Zero-point energy of ¹¹B²⁸Si⁺ from local energies

The ³Σ⁻ state of ¹¹B²⁸Si⁺, not rotating and with electron spin ignored, is modelled in cm⁻¹ on the whole line by

H = −9.41 d²/dx² + V, V = 13160y² + 2500y³ + 500y⁴, y = 1 − e⁻ˣ < 1.

Here x = 2.1(r − 1.931) for a bond length r in Å, and the reduced mass 7.9004 u gives the kinetic coefficient K = 9.41. V was fitted to CCSD(T)/def2-TZVPP energies from 1.66 to 2.41 Å (rms error 3 cm⁻¹ about its unrounded minimum) and made to keep a single well outside that range; the rounded numbers define H.

Enclose the lowest eigenvalue E₀, and test the spectroscopic formulas for ¹¹B²⁸Si⁺ against it. All claims are about this model, not about experiment.

Bounds, including any figure marked "at least", are rounded outwards (lower ones down, upper ones up). Slacks and percentages come from the printed numbers.

Expanding, V = 13160(x² − 0.81x³ + 0.3364x⁴ + …). Perturbation theory then gives levels Y₀₀ + ωₑ(v + ½) − ωₑxₑ(v + ½)², with ωₑ = 2√(9.41·13160) = 703.80565, ωₑxₑ = 6.82903 and Dunham's constant Y₀₀ = −0.16367.

A Morse curve D(y − η)² has levels (2v + 1)√(KD)(1 − η) − K(v + ½)². With D = 10075 and η = −0.005, V minus that curve is about −0.2519 − 100.8y + 3085y² + 2500y³ + 500y⁴, which is at least −1.07 (lowest at y = 0.016). So

E₀ ≥ √(9.41·10075)·1.005 − 9.41/4 − 1.07 ≥ 306.0.

For A = d/dx + W(y), H = K A†A + U with U = V − KW² + K(1 − y)dW/dy, so E₀ ≥ min U. A linear W repeats the Morse comparison. A term wy² in W would cancel the 2500y³ at w ≈ 3.56, and keeps U bounded below for |w| < √(500/9.41) = 7.29. Take

W = −0.4049 + 37.355y + 3.55y²,
U ≈ 349.968 − 0.04631y − 10.44y² + 4.275y³ + 381.4y⁴.

U has minima 349.895 at y = −0.120 and 349.898 at y = 0.114, so E₀ ≥ 349.89. That removes 99.7% of the Morse bound's slack. It is still 0.14 under the best upper bound below, 350.033467. In an uncertified grid solution the discarded K⟨A†A⟩ accounts for 0.00016 cm⁻¹, and the rest is the mean of U above the bound.

From above, take φ = exp(−37.04x − 37.4e⁻ˣ). Integrating by parts, 74.8⟨yⁿ⁺¹⟩ = (0.72 − n)⟨yⁿ⟩ + n⟨yⁿ⁻¹⟩, so ⟨y⟩ = 0.009626, ⟨y²⟩ = 0.01333295, ⟨y³⟩ = 2.92×10⁻⁵ and ⟨y⁴⟩ = 0.0005339. The kinetic energy is 9.41·37.04/2, and

E₀ ≤ ⟨H⟩ ≈ 174.2732 + 175.4616 + 0.0730 + 0.2669, at most 350.075.

The local energy Hφ/φ ≈ 350.71 − 98.54y − 2.332y² + 2500y³ + 500y⁴ has variance σ² = 89.267. Also V ≥ 10150(y + 0.015)² − 10, which puts E₁ above 909.8. Temple's inequality, E₀ ≥ ⟨H⟩ − σ²/(E₁ − ⟨H⟩), then lowers ⟨H⟩ by 89.267/(909.8 − 350.075) ≈ 0.1595, to E₀ ≥ 349.915.

Now multiply φ by a polynomial F(y). Any positive ψ gives Barta's bound E₀ ≥ min Hψ/ψ, which is the factorization with W = −ψ′/ψ; a linear program chooses F for it. Temple's bound uses the F of lowest energy (Ritz's). Each slack is the distance below 350.033467, relative to the anharmonic shift |E₀ − ωₑ/2| = 1.87.

degree ≤ | Barta | slack | Temple | slack | Ritz (upper) | time
0 | −32271.7 | 1740000% | 349.915 | 6.3% | 350.075 | 300 ms
2 | −17933.3 | 978000% | 349.92 | 6.1% | 350.073 | 400 ms
4 | −8492.0 | 473000% | 350.03282 | 0.035% | 350.03358 | 500 ms
6 | −2360.4 | 145000% | 350.033463 | 0.00021% | 350.033467 | 800 ms
8 | 338.9 | 595% | 350.033465 | 0.00011% | 350.033467 | 0.97 s

Barta's certificate for degree ≤ 6 is F = 1 + 5.116y + 11.2385y² + 12.747y³ + 7.813y⁴ + 2.4502y⁵ + 0.3109y⁶. Its local energy dips to −2360.36 at y = −3.632, −2320.25 at y = −2.010, −2295.54 at y = −1.105 and −2329.77 at y = −0.433, while φ has an rms width of 0.12 in y. Sturm's theorem shows that neither F nor (H + 2360.4)(Fφ)/φ has a root with y ≤ 1.

No Barta bound in the table passes Temple's for φ alone. For ¹¹B²⁸Si⁺ the best enclosure is 350.033465 ≤ E₀ ≤ 350.033467 cm⁻¹. Hence ωₑ/2 = 351.90 is too high by at least 1.8, ωₑ/2 − ωₑxₑ/4 = 350.196 is too high by at least 0.16 and ωₑ/2 − ωₑxₑ/4 + Y₀₀ = 350.03190 is too low by at least 0.0015.

Gaps and ratios use the printed bounds unless stated. Intermediate decimals and uncertified values are each rounded from full precision. The final lower bound is the table's at degree 8, and the worked certificates are lower rungs.